Ground state of 7 particles with the inverse-cube repulsion 1/r³ in a hard-walled disc

7 identical classical particles are confined to the disc ρ ≤ 1 in 2 dimensions. Each of the 21 pairs adds v = 1/r³, with r the straight-line distance. Enclose the lowest energy E₀ over all configurations.

Bounds are rounded outwards (lower ones down, upper ones up). Gaps come from the printed bounds.

The tangent in r² at r = 1.53 gives v ≥ 0.69801 − 0.17891r² (rounded outwards). All points lie in a ball of squared radius 1, so Σ_pairs r² ≤ 49, and E₀ ≥ 5.89. A regular 7-gon at ρ = 1 has the distances 0.868, 1.564, 1.95. Unrounded, they give v = 1.5303, 0.26156, 0.13489, so E₀ ≤ 13.488.

The best of 600 numerical descents (7 mirror lines), with its particles grouped by ρ, and with distances and energies from the unrounded positions:
particles | ρ | azimuths φ (°) | nearest r | Σv within
7 | 1 | 0 51 103 154 206 257 309 | 0.868 | 13.488
The total, verified and rounded up, gives E₀ ≤ 13.488.

Let K(x, x′) = Σ_m K_m(ρ, ρ′) cos m(φ − φ′). If each K_m is a positive semidefinite form in a few functions of ρ, then Σ_ij K, with i = j included, is a sum of squares. Subtracting it and sharing the one-body terms among the pairs gives E₀ ≥ 21 min [v − 2K(x, x′) + W(x) + W(x′)] with W = −K(x, x)/6. With functions adapted to the trial configuration above, a semidefinite program picks K at sampled positions, and the minimum is then bounded rigorously on small cells that cover all positions. Its dual, the relaxed optimum, is a pair distribution that no configuration need have. The table gives its (uncertified) particle count and mean ρ. Gaps are relative to 7a|v′(a)| = 32.1, with a = 0.868 the median nearest distance.
functions for m = 0, 1, … | relaxed optimum | lower bound | gap | seconds
2 1 1 | 7 at 1 | 9.02 | 14% | 5.6
3 2 1 1 | 7 at 1 | 11.49 | 6.2% | 5.8
4 2 2 2 1 1 1 | 7 at 0.93 | 13.385 | 0.32% | 6.4
5 4 3 3 2 2 1 1 1 1 | 7 at 0.93 | 13.407 | 0.25% | 6.4
7 5 5 4 4 4 3 3 2 2 2 1 1 1 | 7 at 0.93 | 13.434 | 0.17% | 7.4

A harmonic costs nothing on a thin ring where its own sum vanishes. On the trial's largest row, the unrounded angles give Σ_ij cos m(φ − φ′) = 0, 0, 0, 0, 0, 0, 49, 0, 0, 0, 0, 0, 0 for m = 1 to 13. Of the best kernel's gap of 0.054 (with shares from unrounded values), under 1% is the trial's Σ_ij K. Passing from sampled positions to whole cells loses 4%, and the rest is pairs above the minimum.

In all, 13.434 ≤ E₀ ≤ 13.488, a gap of 0.17% against the tangent's 24%.